Lowest level of a decomino with repulsive and attractive walls

· A B C
D E F ·
G H · ·
I J · ·

In the union of these 10 unit squares, a particle has the energy ∫|∇ψ|² + ∮αψ², so that ∂ψ/∂n + αψ = 0 on the boundary. Here α = −0.5 along the right of C; and α = 0.5 on every other wall. Bound the lowest eigenvalue λ, in the continuum, and decide its sign. Then bound the probabilities of some well-occupied squares.

Bounds, including those on probabilities, are rounded outwards (lower ones down, upper ones up). Gaps and the probabilities' ranges come from the printed numbers.

A constant ψ gives λ ≤ (0.5×15 − 0.5×1)/10 = 7/10. Along a straight run of squares, the energy per unit probability is at least the lowest level of an interval with the same length and end coefficients.

direction | runs | length | α at the ends | level ≥
along x | ABC | 3 | −0.5, 0.5 | −0.25
along x | DEF | 3 | 0.5, 0.5 | 0.2644
along x | GH, IJ | 2 | 0.5, 0.5 | 0.4267
along y | AEHJ | 4 | 0.5, 0.5 | 0.1850
along y | BF | 2 | 0.5, 0.5 | 0.4267
along y | C | 1 | 0.5, 0.5 | 0.9219
along y | DGI | 3 | 0.5, 0.5 | 0.2644

No square's two runs are cheaper than A's, so slicing gives λ ≥ −0.065.

From above, try a piecewise bilinear ψ with these corner values:

 ·  8 11 13 19
 7 11 14 13 19
 9 13 12  8  ·
 9 11  9  ·  ·
 6  8  6  ·  ·

Summed over A to J, ∫|∇ψ|² = (108 + 24 + 216 + 120 + 22 + 120 + 64 + 52 + 78 + 78)/6 = 147 and ∫ψ² = (4410 + 5862 + 9324 + 3660 + 5632 + 5028 + 4000 + 4582 + 2640 + 2640)/36 = 7963/6. The integral of ψ² is 361 where α = −0.5 and 4828/3 where α = 0.5. So λ ≤ 4627/7963 ≤ 0.5811.

Hersch's method gives each shared edge its own number p, and adds p∫ψ² over that edge to the energy on one side and −p∫ψ² on the other, which changes nothing in total. Each square then separates into intervals with these Robin coefficients at their ends (α at walls), and λ is at least the lowest square's level. The table gives each interval's two coefficients and its ground state, with rounded constants and coordinates measured within the square, and adds up the exact levels, each rounded down.

square | x ends: ground state | y ends: ground state | level ≥
A | (0.5, −0.167): cos(0.474x − 0.81) | (−0.098, 0.5): cos(0.557y + 0.17) | 0.2242 + 0.3105 = 0.5347
B | (0.167, −0.28): cosh(0.407x + 0.44) | (0.257, 0.5): cos(0.837y − 0.30) | −0.1660 + 0.7000 = 0.5340
C | (0.28, −0.5): cosh(0.623x + 0.48) | (0.5, 0.5): cos(0.960y − 0.48) | −0.3878 + 0.9219 = 0.5341
D | (0.5, −0.264): sin(0.310x + 0.56) | (0.01, 0.5): cos(0.662y − 0.015) | 0.0963 + 0.4382 = 0.5345
E | (0.264, −0.002): cos(0.490x − 0.49) | (0.206, 0.098): cos(0.542y − 0.36) | 0.2401 + 0.2938 = 0.5339
F | (0.002, 0.5): cos(0.655x − 0.0031) | (0.5, −0.257): sin(0.325y + 0.58) | 0.4290 + 0.1058 = 0.5348
G | (0.5, −0.092): cos(0.564x − 0.73) | (0.246, −0.01): cos(0.465y − 0.49) | 0.3178 + 0.2162 = 0.5340
H | (0.092, 0.5): cos(0.728x − 0.13) | (0.265, −0.206): sin(0.0658y + 0.24) | 0.5296 + 0.0043 = 0.5339
I | (0.5, −0.011): cos(0.643x − 0.66) | (0.5, −0.246): cos(0.347y − 0.96) | 0.4140 + 0.1206 = 0.5346
J | (0.011, 0.5): cos(0.663x − 0.017) | (0.5, −0.265): sin(0.308y + 0.55) | 0.4393 + 0.0950 = 0.5343

Hence λ ≥ 0.5339, set by E and H. Subdividing tightens this. Each row below uses the optimal p on its grid for the lower bound, and Rayleigh–Ritz with piecewise biquadratic functions for the upper one. The best trial state's kinetic energy is 0.157. Graded parts grow as 1:3:5:… from both ends.

parts per side | numbers p | functions | lower | upper | gap/kinetic energy | time
1 | 12 | 57 | 0.5343 | 0.5422 | 5.0% | 9 ms
2 equal | 64 | 193 | 0.5392 | 0.5417 | 1.6% | 20 ms
4 graded | 288 | 705 | 0.54072 | 0.54154 | 0.52% | 40 ms
8 graded | 1216 | 2689 | 0.54128 | 0.54151 | 0.15% | 0.1 s
16 graded | 4992 | 10497 | 0.541445 | 0.541502 | 0.036% | 0.6 s

The attraction is too weak to pull λ below zero, which the printed certificate is the first to prove.

Add a potential ±v where the ground state has probability P. As a trial state it gives λ(±v) ≤ λ ± vP, so with λ ≤ 0.541502, Hersch's lower bounds on λ(+v) and λ(−v) confine P.

place | v | λ(+v) ≥ | λ(−v) ≥ | proved range of P | best trial state
C | 0.02 | 0.546281 | 0.536286 | 23.8% to 26.1% | 25.0%
B | 0.05 | 0.548193 | 0.534405 | 13.3% to 14.2% | 13.8%
E | 0.05 | 0.546749 | 0.535946 | 10.4% to 11.2% | 10.8%
F | 0.05 | 0.546525 | 0.536149 | 10.0% to 10.8% | 10.4%